An image state outside a dielectric

The image charge is 0.5, and its plane lies β = 8 behind the wall, so v = 0.125/(z + 8). In atomic units H = −½ d²/dz² + V on the continuum z > 0, with a hard wall at 0 and V = −v. Enclose E, the lowest level.

Bounds are rounded outwards (lower ones down, upper ones up), and coefficients so as to lower each tangent and raise the parabola; even an exact value may get a small safety margin. Gaps and percentages come from the printed numbers.

Near 0, v ≈ 1/64 − (1/512)z, and far out v ≈ 0.125/z − 1/z². Since V ≥ −0.125/z, the Coulomb level with no nodes, n = 1, gives E ≥ −0.125²/(2·1²) = −1/128. V is convex in 1/z, so it lies above its tangent at z = 17, −0.001601 − 0.05781/z. Hence E ≥ −0.001601 − 0.05781²/(2·1²) ≥ −0.003272. V is concave in z², so it lies below the parabola −0.004702 + 0.000001575z² that touches at z = 29. Its frequency is ω = √0.00000315, so E ≤ −0.004702 + 1.5ω ≤ −0.002039.

The positive function ψ = z (z + 8.8)^(0.66) exp(−0.07516z) has
  Hψ/ψ = V − 0.0028245128 + 0.00016/z + 0.1246056/(z + 8.8) + 0.1122/(z + 8.8)².
Interval arithmetic shows that this exceeds −0.00284 everywhere, so by Barta's theorem E does too.
Some values, each from the unrounded v:
z | z·v | V | tangent | parabola | Hψ/ψ
0.8 | 0.0114 | −0.0142 | −0.0739 | −0.00470 | −0.00263
3 | 0.0341 | −0.0114 | −0.0209 | −0.00469 | −0.00277
7 | 0.0583 | −0.00833 | −0.00986 | −0.00462 | −0.00280
10 | 0.0694 | −0.00694 | −0.00738 | −0.00454 | −0.00281
20 | 0.0893 | −0.00446 | −0.00449 | −0.00407 | −0.00282
30 | 0.0987 | −0.00329 | −0.00353 | −0.00328 | −0.00282
40 | 0.104 | −0.00260 | −0.00305 | −0.00218 | −0.00282
70 | 0.112 | −0.00160 | −0.00243 | 0.00302 | −0.00283
100 | 0.116 | −0.00116 | −0.00218 | 0.0110 | −0.00283

Temple's E ≥ ⟨H⟩ − variance/(ρ − ⟨H⟩) needs a floor ρ under all but one level. The tangent at z = 45, with n = 2, gives −0.000356 − 0.09012²/(2·2²) ≥ −0.001372. That is used as ρ. The trial φ = z (1 + 0.086z)exp(−0.086z) has Hφ = z (0.011094 − 0.000318028z)exp(−0.086z) + Vφ, so ⟨H⟩ ≈ 0.0015849 − 0.0043973 = −0.0028124, the first term being kinetic, with variance 1.82e-8. Subtracting 1.82e-8/0.00144 gives E ≥ −0.002826.

Lehmann's and Ritz's bounds from z (1 + αz)exp(−αz), with a geometric sequence of α chosen afresh in each row. The moments (uncertified) are Ritz's, and the variance is that of the mixture with the highest Temple bound. Gaps are relative to the binding at the best upper bound.
functions | first α | ratio | ⟨z⟩ | ⟨v⟩ | variance | lower | upper | gap/binding | seconds, given the α
1 | 0.086 | – | 24.9 | 0.00440 | 1.8e-8 | −0.002826 | −0.002812 | 0.0050 | 0.007
2 | 0.076 | 1.5 | 26.3 | 0.00427 | 1.1e-9 | −0.00281895 | −0.00281815 | 2.8e-4 | 0.008
3 | 0.076 | 1.5 | 26.3 | 0.00427 | 6.8e-10 | −0.00281845 | −0.00281816 | 1.0e-4 | 0.01
5 | 0.08 | 1.2 | 26.2 | 0.00427 | 8.1e-12 | −0.0028182404 | −0.0028182348 | 2.0e-6 | 0.01
8 | 0.06 | 1.3 | 26.2 | 0.00427 | 7.8e-15 | −0.0028182351639 | −0.0028182351596 | 1.5e-9 | 0.02

So −0.0028182351639 ≤ E ≤ −0.0028182351596. Half of the variance comes from z < 32 with one function, and from z < 120 with 8. Relative to the binding energy, the earlier lower bounds fall short of the best upper one by 177% (Coulomb), 16% (tangent) and 0.77% (Barta). The state is bound by about 76.7 meV, 1.4 nm above the wall on average.

Varying β:
β | tangent | parabola | lower | upper
2.8 | −0.00498 | −0.00271 | −0.0043569 | −0.0043568
5.6 | −0.003847 | −0.002291 | −0.0033227 | −0.0033226
8 | −0.003272 | −0.002039 | −0.0028183 | −0.0028182
11.2 | −0.002759 | −0.001794 | −0.0023765 | −0.0023764
22.4 | −0.001846 | −0.001302 | −0.0016010 | −0.0016009